A four-state model of the dipole moment μ_z of phosphine oxide, bounded by hand

Phosphine oxide, H₃PO, has P–O in that order along the threefold axis z, and one H in the yz plane. It has P–H = 1.43 Å, P–O = 1.49 Å and ∠HPO = 118°. Take the Coulomb Hamiltonian Ĥ of 10 electrons (16 more are frozen) in 8 orbitals: 2e⁴ 7a₁² 3e⁴ of Hartree–Fock (RHF) in cc-pVDZ, and the lowest 3 of the 4 virtual combinations closest to the STO-3G space. A is the dipole moment μ_z, Σqz over all charges q, about the centre of nuclear charge (in D).

Keep only the RHF determinant Φ and the normalized parts 2e² → 4e² of ĤΦ, 3e → 4e of AΦ and 3e² → 4e² of ĤΦ. In that order, rounding defines a finite model. With rows separated by semicolons, the energy above Φ's, in 0.01 Eh, is
H = [0, 12, 0, 11; 12, 146, 0, 10; 0, 0, 68, 19; 11, 10, 19, 147],
and A = −4.068 + 0.1B, with
B = [0, 0, 46, 0; 0, 5, 0, 0; 46, 0, 46, 53; 0, 0, 53, 92].
Enclose ⟨B⟩ in the lowest eigenvector ψ of H, whose eigenvalue is E₀. Bounds are rounded outwards.

The bounds on s² and 2sΔ, and the second proof's energy U, are rounded up before they are used. Widths and the percentage come from the printed numbers.

Without its first row and column, H has Gershgorin discs that start at 146 − 10 = 136, 68 − 19 = 49 and 147 − 10 − 19 = 118. By interlacing, its second eigenvalue is at least β = 49. The discs of B give −53 ≤ B ≤ 145. A trial vector with mean energy U and variance σ² is within an angle of ψ whose sine s obeys s² ≤ σ²/(σ² + (β − U)²). If B has mean b and variance Δ² in it, splitting ψ along and across it gives b − 2sΔ − s²(b + 53) ≤ ⟨B⟩ ≤ b + 2sΔ + s²(145 − b).

Φ itself has U = b = 0, σ² = 12² + 11² = 265 and Δ² = 46² = 2116. So s² ≤ 265/(265 + 49²) ≈ 0.0994, 2sΔ ≤ 29.1, and ⟨B⟩ lies in [−35, 44].

First-order perturbation theory gives (1, −12/146, 0/68, −11/147), and 20 times that rounds to v = (20, −2, 0, −1). Then v·v = 405, Hv = (−35, −62, −19, 53) and Bv = (0, −10, 867, −92), so U = −629/405 ≈ −1.5531, σ² = 8239/405 − U² ≈ 17.931, b = 112/405 ≈ 0.277 and Δ² = 760253/405 − b² ≈ 1877. So s² ≤ 17.931/(17.931 + 50.553²) ≈ 0.00697, 2sΔ ≤ 7.24, and ⟨B⟩ lies in [−8, 9].

Correcting each entry but the first by its residual over H_ii − U gives (20, −2 + 65.1/147.6, 19/69.6, −1 − 51.4/148.6), and 5 times that rounds to v = (100, −8, 1, −7). Then v·v = 10114, Hv = (−173, −38, −65, 10) and Bv = (46, −40, 4275, −591), so U = −17131/10114 ≈ −1.693791, σ² = 35698/10114 − U² ≈ 0.66064, b = 13332/10114 ≈ 1.318 and Δ² = 18628622/10114 − b² ≈ 1840. So s² ≤ 0.66064/(0.66064 + 50.694²) ≈ 0.000258, 2sΔ ≤ 1.38, and ⟨B⟩ lies in [−0.1, 2.8].

A second proof needs no gap. If H + λB − L is positive, its mean in ψ gives λ⟨B⟩ ≥ L − E₀ ≥ L − U, with U = −1.6937 from the last v. Each L is just under the lowest eigenvalue of H + λB, found numerically, at the best of 12 round λ of each sign. For λ = 0.02 and L = −1.6702 that matrix is [1.6702, 12, 0.92, 11; 12, 147.7702, 0, 10; 0.92, 0, 70.5902, 20.06; 11, 10, 20.06, 150.5102]. Eliminating from the last row up, exactly but shown rounded, leaves [0.86627, 11.26915, −0.54608; 11.26915, 147.10579, −1.3328; −0.54608, −1.3328, 67.9166], then [0.86188, 11.25844; 11.25844, 147.07964], and finally 0.86188 − 11.25844²/147.07964 ≈ 8×10⁻⁵. All pivots are positive, so ⟨B⟩ ≥ (−1.6702 + 1.6937)/0.02 = 1.175.

For λ = −0.02 and L = −1.7556 that matrix is [1.7556, 12, −0.92, 11; 12, 147.6556, 0, 10; −0.92, 0, 68.8356, 17.94; 11, 10, 17.94, 146.9156]. Eliminating from the last row up, exactly but shown rounded, leaves [0.932, 11.25127, −2.26322; 11.25127, 146.97494, −1.22111; −2.26322, −1.22111, 66.64493], then [0.85514, 11.2098; 11.2098, 146.95256], and finally 0.85514 − 11.2098²/146.95256 ≈ 4×10⁻⁵. All pivots are positive, so ⟨B⟩ ≤ (−1.7556 + 1.6937)/(−0.02) = 3.095.

The second proof's interval is 1.5 times narrower than the first proof's best. Together they put ⟨B⟩ in [1.175, 2.8], and this model's ⟨A⟩ in [−3.9505, −3.788] D. Diagonalization (uncertified) gives E₀ = −1.7015, a second eigenvalue of 63.7 against β = 49, and ⟨B⟩ = 2.132, of whose size the width is 76%. With all ¹A′ states of these orbitals, ⟨A⟩ would be −3.73; the bounds cover neither the truncation nor the rounding.